Casimir inequalities for the spin-(1, ½) Heisenberg dimerized J₁–J₂ chain

Each cell n ∈ ℤ has spins aₙ and bₙ of lengths 1 and ½ (ħ = 1), and

H = Σₙ [−2 aₙ·bₙ + bₙ·aₙ₊₁ + 3 (aₙ·aₙ₊₁ + bₙ·bₙ₊₁)].

Bound the ground-state energy per cell, e, in exact rationals by adding angular momenta.

Bounds and percentage ranges are rounded outwards (lower ends down, upper ends up). The gap and percentages come from the printed bounds.

Averaged over n, let x = ⟨aₙ·bₙ⟩, y = ⟨bₙ·aₙ₊₁⟩, z = ⟨aₙ·aₙ₊₁⟩ and u = ⟨bₙ·bₙ₊₁⟩, so that e = −2x + y + 3z + 3u. A block here is two groups of spins, with one coupling inside each and one between them. The pairs in a group of total length A add up to [A(A + 1) − Σs(s + 1)]/2, and groups of lengths A ≥ B have a scalar product in [−B(A + 1), AB]. A block's lowest level is a linear inequality on the means, and a linear program combines these.

Single bonds give x ≤ 1/2, y ≥ −1, z ≥ −2 and u ≥ −3/4, so e ≥ −1 − 1 − 6 − 9/4 = −41/4 = −10.25.

Blocks of three spins:
- b₁·(a₂ + b₂) ≥ −½×(3/2 + 1), so y + u ≥ −5/4 (the last optimum had −7/4).
- a₂·(a₁ + a₃) ≥ −1×(2 + 1), so z ≥ −3/2 (was −2).
- b₂·(b₁ + b₃) ≥ −½×(1 + 1), so u ≥ −1/2 (was −3/4).
Then e = −2x + (y + u) + 3z + 2u ≥ −1 − 5/4 − 9/2 − 1 = −31/4 = −7.75. An optimal point is x = 1/2, y = −3/4, z = −3/2, u = −1/2.

Blocks of four spins:
- b₂·(b₁ + a₃ + b₃) ≥ −½×(2 + 1), so y + 2u ≥ −3/2 (was −7/4).
Then e = −2x + (y + 2u) + 3z + u ≥ −1 − 3/2 − 9/2 − 1/2 = −15/2 = −7.5. An optimal point is x = 1/2, y = −1/2, z = −3/2, u = −1/2. Such blocks of five or six gain nothing in x, y, z and u alone.

All two-group blocks of up to six among seven consecutive spins (ordered a₁, b₁, a₂, …), with 12 unknowns, stay at −15/2.

From above, take products of blocks in which two groups at full length are coupled to their least total spin. The projection theorem gives the moments, and a bond between blocks has their product. Periods of 1, 2, 3 and 4 cells were searched.
- Single spins, repeated every two cells: point a₁, b₁ up and a₂, b₂ down. Then x = 1/2, y = −1/2, z = −1 and u = −1/4, so e ≤ −21/4 = −5.25.
- Pairs: nothing lower was found.
- Up to four spins, repeated every four cells: couple a₂ + b₂ + a₄ (spin 5/2) with a₃ to total spin 3/2, pointing down, so that, for example, ⟨b₂·a₃⟩ = −7/10, ⟨a₂·a₃⟩ = −7/5, ⟨bᶻ₂⟩ = −21/50, ⟨aᶻ₂⟩ = −21/25 and ⟨aᶻ₃⟩ = 3/5; point a₁, b₁, b₃ up and b₄ down. Then x = (2×1/2 + 3/10 + 21/50)/4 = 43/100, y = (−2×21/50 − 7/10 − 1/2)/4 = −51/100, z = (−2×21/25 − 2×7/5)/4 = −28/25 and u = (−2×21/100 − 2×1/4)/4 = −23/100, so e ≤ −271/50 = −5.42.

Numerically, weighted clusters of 10 spins certify e ≥ −6.754 (2 s for the best cluster tried), and a matrix-product state of bond dimension 32 certifies e ≤ −6.610 (0.7 s). The gap between the rational bounds −15/2 and −271/50 is 2.08, about 31% of |e| ≈ 6.610. By the numerical bounds, the rational lower bound's own error is 35 to 43% of that gap.

The matrix-product state has x = 0.4483, y = −0.5498, z = −1.3349 and u = −0.3866 (uncertified). Its excess over −15/2 is the sum of each inequality's slack times its multiplier:

inequality | slack | multiplier | product
x ≤ 1/2 | 0.0517 | 2 | 0.1034
y + 2u ≥ −3/2 | 0.1770 | 1 | 0.1770
z ≥ −3/2 | 0.1651 | 3 | 0.4953
u ≥ −1/2 | 0.1134 | 1 | 0.1134

These products, from the rounded means, add up to 0.8891.

With coupling J on the z and u bonds, e = −2x + y + Jz + Ju. Other blocks then matter too:
- a₂·(a₁ + b₁ + a₃) ≥ −1×(5/2 + 1), so y + 2z ≥ −7/2.

J | optimal x, y, z, u | e ≥
0 to 1 | 1/2, −1, −5/4, −1/4 | −2 − (3/2)J
1 to 8 | 1/2, −1/2, −3/2, −1/2 | −3/2 − 2J